Bazley's projection for a perturbed oscillator in three dimensions

(a) A particle in three dimensions has H = −∇² + V with V = V₀ + P, V₀ = r²/4 and P = 4r²/(r² + 2) (ħ²/2m = 1). E₀ is its lowest energy with angular momentum ℓ = 3. Bound E₀ from below using only matrix elements of 1/P.
(b) As in (a), with V₀ = r².

Bounds are rounded outwards (lower ones down, upper ones up). Gaps and percentages come from the rounded numbers as printed.

(a) Writing ψ = r³Yf(r), with Y a spherical harmonic, makes f a radial function in 9 dimensions, with ∇²f = f″ + 8f′/r and weight r⁸.

With V₀ alone the levels are eₙ = (1/2)(4n + 9), so E₀ ≥ 9/2. As P > 0, Cauchy–Schwarz gives P ≥ Σ|φᵢ⟩(M⁻¹)ᵢⱼ⟨φⱼ| over the first few eigenfunctions, with Mᵢⱼ = (φᵢ, φⱼ/P). This leaves all other levels unmoved. Here 1/P = 1/4 + 1/(2r²). In units of ‖φ₀‖², integrals are averages over e^(−r²/2), with ⟨rⁿ⁺²⟩/⟨rⁿ⟩ = n + 9.

Start with φ₀ = e^(−r²/4):
  M₀₀ = ⟨1/(2r²) + 1/4⟩ = 1/14 + 1/4 = 9/28
The lowest level moves to 9/2 + 28/9 = 137/18, but e₁ = 13/2 stays put and caps the bound.

Add φ₁ = (1 − r²/9)e^(−r²/4), of energy 13/2 and squared norm 2/9:
  M₀₁ = ⟨1/(2r²) + 7/36 − r²/36⟩ = 1/14 + 7/36 − 1/4 = 1/63
  M₁₁ = ⟨1/(2r²) + 5/36 − 4r²/81 + r⁴/324⟩ = 1/14 + 5/36 − 4/9 + 11/36 = 1/14
On this span the operator is diag(e) + M⁻¹diag(‖φ‖²) = [[1575/206, −16/103], [−72/103, 1987/206]]. Its characteristic equation 412E² − 7124E + 30339 = 0 has no root below 7.5927, which is under e₂ = 17/2 and so bounds E₀.

Add φ₂ = (1 − 2r²/9 + r⁴/99)e^(−r²/4), of energy 17/2 and squared norm 8/99:
  M₀₂ = ⟨1/(2r²) + 5/36 − 5r²/99 + r⁴/396⟩ = 1/14 + 5/36 − 5/11 + 1/4 = 4/693
  M₁₂ = ⟨1/(2r²) + 1/12 − 235r²/3564 + 29r⁴/3564 − r⁶/3564⟩ = 1/14 + 1/12 − 235/396 + 29/36 − 13/36 = 4/693
  M₂₂ = ⟨1/(2r²) + 1/36 − 68r²/891 + r⁴/66 − 7r⁶/6534 + r⁸/39204⟩ = 1/14 + 1/36 − 68/99 + 3/2 − 91/66 + 65/132 = 2/77
On this span the operator is diag(e) + M⁻¹diag(‖φ‖²) = [[21843/2854, −208/1427, −64/1427], [−936/1427, 27679/2854, −352/1427], [−792/1427, −968/1427, 33323/2854]]. Its characteristic equation 11416E³ − 331380E² + 3156930E − 9863127 = 0 has no root below 7.5961, which is under e₃ = 21/2 and so bounds E₀.

Upper bound. Take f = (2 + r²)φ with φ = e^(−3r²/8), where the prefactor cancels the denominator of P. Averaging over the normalized φ², ⟨rⁿ⁺²⟩/⟨rⁿ⟩ = 2(n + 9)/3, so ⟨r²⟩ = 6, ⟨r⁴⟩ = 44 and ⟨r⁶⟩ = 1144/3. Then
  norm = ⟨r⁴ + 4r² + 4⟩ = 44 + 24 + 4 = 72
  kinetic = ⟨9r⁶/16 − 3r⁴/4 + r²/4⟩ = 429/2 − 33 + 3/2 = 183
  potential = ⟨r⁶/4 + 5r⁴ + 9r²⟩ = 286/3 + 220 + 54 = 1108/3
and E₀ ≤ (183 + 1108/3)/72 = 1657/216 < 7.6713.

So 7.5961 ≤ E₀ ≤ 7.6713, a gap of 2.4% of the shift that P causes (3.10). Numerically (uncertified) E₀ ≈ 7.60251. On the same scale the lower bounds 4.5000, 6.5000, 7.5927 and 7.5961 miss it by 100%, 36%, 0.32% and 0.21%, and the upper by 2.2%.

(b) With V₀ alone the levels are eₙ = 4n + 9, so E₀ ≥ 9. Here 1/P = 1/4 + 1/(2r²). In units of ‖φ₀‖², integrals are averages over e^(−r²), with ⟨rⁿ⁺²⟩/⟨rⁿ⟩ = (n + 9)/2.

Start with φ₀ = e^(−r²/2):
  M₀₀ = ⟨1/(2r²) + 1/4⟩ = 1/7 + 1/4 = 11/28
The lowest level moves to 9 + 28/11 = 127/11, which is under e₁ = 13 and so bounds E₀.

Add φ₁ = (1 − 2r²/9)e^(−r²/2), of energy 13 and squared norm 2/9:
  M₀₁ = ⟨1/(2r²) + 5/36 − r²/18⟩ = 1/7 + 5/36 − 1/4 = 2/63
  M₁₁ = ⟨1/(2r²) + 1/36 − 7r²/81 + r⁴/81⟩ = 1/7 + 1/36 − 7/18 + 11/36 = 11/126
On this span the operator is diag(e) + M⁻¹diag(‖φ‖²) = [[1755/151, −32/151], [−144/151, 2359/151]]. Its characteristic equation 151E² − 4114E + 27387 = 0 has no root below 11.572, which is under e₂ = 17 and so bounds E₀.

Add φ₂ = (1 − 4r²/9 + 4r⁴/99)e^(−r²/2), of energy 17 and squared norm 8/99:
  M₀₂ = ⟨1/(2r²) + 1/36 − r²/11 + r⁴/99⟩ = 1/7 + 1/36 − 9/22 + 1/4 = 8/693
  M₁₂ = ⟨1/(2r²) − 1/12 − 173r²/1782 + r⁴/33 − 2r⁶/891⟩ = 1/7 − 1/12 − 173/396 + 3/4 − 13/36 = 8/693
  M₂₂ = ⟨1/(2r²) − 7/36 − 74r²/891 + 46r⁴/891 − 80r⁶/9801 + 4r⁸/9801⟩ = 1/7 − 7/36 − 37/99 + 23/18 − 130/99 + 65/132 = 2/63
On this span the operator is diag(e) + M⁻¹diag(‖φ‖²) = [[28773/2473, −480/2473, −128/2473], [−2160/2473, 38921/2473, −832/2473], [−1584/2473, −2288/2473, 48685/2473]]. Its characteristic equation 2473E³ − 116379E² + 1784235E − 8896185 = 0 has no root below 11.5869, which is under e₃ = 21 and so bounds E₀.

Upper bound. Take f = (2 + r²)φ with φ = e^(−3r²/4), where the prefactor cancels the denominator of P. Averaging over the normalized φ², ⟨rⁿ⁺²⟩/⟨rⁿ⟩ = (n + 9)/3, so ⟨r²⟩ = 3, ⟨r⁴⟩ = 11 and ⟨r⁶⟩ = 143/3. Then
  norm = ⟨r⁴ + 4r² + 4⟩ = 11 + 12 + 4 = 27
  kinetic = ⟨9r⁶/4 + 3r⁴ + r²⟩ = 429/4 + 33 + 3 = 573/4
  potential = ⟨r⁶ + 8r⁴ + 12r²⟩ = 143/3 + 88 + 36 = 515/3
and E₀ ≤ (573/4 + 515/3)/27 = 3779/324 < 11.6636.

So 11.5869 ≤ E₀ ≤ 11.6636, a gap of 3.0% of the shift that P causes (2.59). Numerically (uncertified) E₀ ≈ 11.59387. On the same scale the lower bounds 9.0000, 11.5454, 11.5720 and 11.5869 miss it by 100%, 1.9%, 0.84% and 0.27%, and the upper by 2.7%.